Entropy of the hard-core lattice gas on the bilayer trellis lattice

The infinite bilayer trellis lattice has sites A, B, C and D in each cell (x,y). The bonds are A–A(1,0), A–B, A–C, A–C(−1,0), A–C(0,−1), B–B(1,0), B–D, B–D(−1,0), B–D(0,−1), C–C(1,0), C–D, D–D(1,0) and their translates, where a bare letter means cell 0. Each site holds n = 0 or 1 particles. The Boltzmann weight has a factor (1 − nᵢnⱼ) for each bond. Z sums these weights on a box of N sites with free boundaries. Bound p = lim (ln Z)/N, the entropy per site.

Bounds are rounded outwards (lower ones down, upper ones up). Gaps and percentages come from the printed numbers.

Label sublattices by x mod 3, and give the states 0, 1 independent probabilities (1/2, 1/2) on A₀, B₂, C₁ and D₀; (1, 0) on A₁, A₂, B₀, B₁, C₀, C₂, D₁ and D₂, which breaks no exclusion. No state has an entropy above p, so p ≥ 0.2310.

Order the sites by y, then x, then letter, and write the weight as a product of one factor W per site, which depends on that site and on a few earlier ones, its shield. Summing over the last site turns its W into a number R(shield), and so on backwards, so each site multiplies Z by between min R and max R. Moving a positive factor from some sites in one W to their translates in another leaves p unchanged, and can make R more even. Each site is numbered 0, and its shield 1, 2, … is the first k of its list, but always includes those before the semicolon, with which it interacts.
A: C(−1,0), A(−1,0), C(0,−1); D(−1,0), C(1,−1), B(−1,0), D(0,−1), D(1,−1), C(2,−1), D(2,−1)
B: A, D(−1,0), B(−1,0), D(0,−1); D(1,−1), D(2,−1), C(−1,0), C(1,−1), C(2,−1), D(3,−1)
C: A, C(−1,0); B, C(1,−1), D(−1,0), C(2,−1), D(1,−1), D(2,−1), C(3,−1), D(3,−1)
D: C, B, D(−1,0); D(1,−1), D(2,−1), A, C(1,−1), C(2,−1), D(3,−1), C(−1,0)
States that break an exclusion within the shield cannot occur, and are left out.

With nothing moved, only the sites that interact with site 0 matter.
A: With the exclusion already obeyed on 1–2, W = (1 − n₀n₁)(1 − n₀n₂)(1 − n₀n₃), so R(000) = 2, and otherwise R = 1.
B: With the exclusion already obeyed on 2–3, W = (1 − n₀n₁)(1 − n₀n₂)(1 − n₀n₃)(1 − n₀n₄), so R(0000) = 2, and otherwise R = 1.
C: With the exclusion already obeyed on 1–2, W = (1 − n₀n₁)(1 − n₀n₂), so R(00) = 2, R(01) = R(10) = 1.
D: With the exclusion already obeyed on 2–3, W = (1 − n₀n₁)(1 − n₀n₂)(1 − n₀n₃), so R(000) = 2, and otherwise R = 1.
Hence 1 × 1 × 1 × 1 ≤ e^(4p) ≤ 2 × 2 × 2 × 2, and 0.000 ≤ p ≤ 0.694.

At k = 2, move factors from 2 of A to 0 of A; 1 of A to 0 of C; 3 of A to 0 of C; 3 of B to 0 of B; 1 of C to 0 of A; 2 of C to 0 of C; 2 of D to 0 of B and 3 of D to 0 of D.
A: With the exclusion already obeyed on 1–2, W = (1 − n₀n₁)(1 − n₀n₂)(1 − n₀n₃) · (4/5)^(n₀ − n₁ − n₂ − n₃) · (2/3)^n₀, so R(000) = 1 + 8/15 = 23/15, R(001) = R(010) = R(100) = 5/4, R(011) = R(101) = 25/16.
B: With the exclusion already obeyed on 2–3, W = (1 − n₀n₁)(1 − n₀n₂)(1 − n₀n₃)(1 − n₀n₄) · (5/7)^(n₀ − n₃) · (3/5)^n₀, so R(0000) = 1 + 3/7 = 10/7, R(0010) = R(0011) = R(1010) = R(1011) = 7/5, and otherwise R = 1.
C: With the exclusion already obeyed on 1–2, W = (1 − n₀n₁)(1 − n₀n₂) · (4/5)^(2n₀) · (3/2)^(−n₀ + n₁ + n₂), so R(00) = 1 + 32/75 = 107/75, R(01) = R(10) = 3/2.
D: With the exclusion already obeyed on 2–3, W = (1 − n₀n₁)(1 − n₀n₂)(1 − n₀n₃) · (5/3)^(−n₀ + n₂ + n₃), so R(000) = 1 + 3/5 = 8/5, R(100) = 1, and otherwise R = 5/3.
Hence 5/4 × 1 × 107/75 × 1 ≤ e^(4p) ≤ 25/16 × 10/7 × 3/2 × 5/3, and 0.144 ≤ p ≤ 0.430.

Next, arbitrary moved factors are optimized for each side separately, the lower one by a local search. The upper bound is then the Markov entropy decomposition, which replaces the entropy per site by that of a site given its shield. Gaps are relative to Δ ≈ 0.345, the midpoint of the best bounds.
k | shield states | p ≥ | p ≤ | gap/Δ | time
2 | 27 | 0.318 | 0.383 | 19% | 0.07 s
3 | 29 | 0.318 | 0.383 | 19% | 0.07 s
4 | 44 | 0.318 | 0.383 | 19% | 0.09 s
5 | 65 | 0.321 | 0.361 | 12% | 0.1 s
6 | 96 | 0.332 | 0.358 | 7.5% | 0.1 s
7 | 150 | 0.337 | 0.351 | 4.1% | 0.2 s
8 | 226 | 0.3414 | 0.3488 | 2.1% | 0.2 s
9 | 360 | 0.3424 | 0.3465 | 1.2% | 0.3 s
10 | 518 | 0.3431 | 0.3459 | 0.81% | 0.4 s

The Bethe approximation, 0.3519, lies 1.7% of Δ above the best upper bound. At k = 10, the upper bound is 0.694 with nothing moved, 0.3823 with one-site factors, 0.3526 with pairs, 0.3460 with triples and 0.3459 with four-site factors, as with all factors.

The local distribution that attains the k = 10 upper bound has, uncertified, ⟨nᵢ⟩ = 0.177, against 0.167 in the product state. With an added weight w^(nᵢ) for each site, w = 5/6 gives p ≤ 0.3146 and w = 6/5 gives p ≤ 0.3789. As p is convex in ln w, with slope ⟨nᵢ⟩, chords to p ≥ 0.3431 prove 0.156 ≤ ⟨nᵢ⟩ ≤ 0.197, averaged over sites.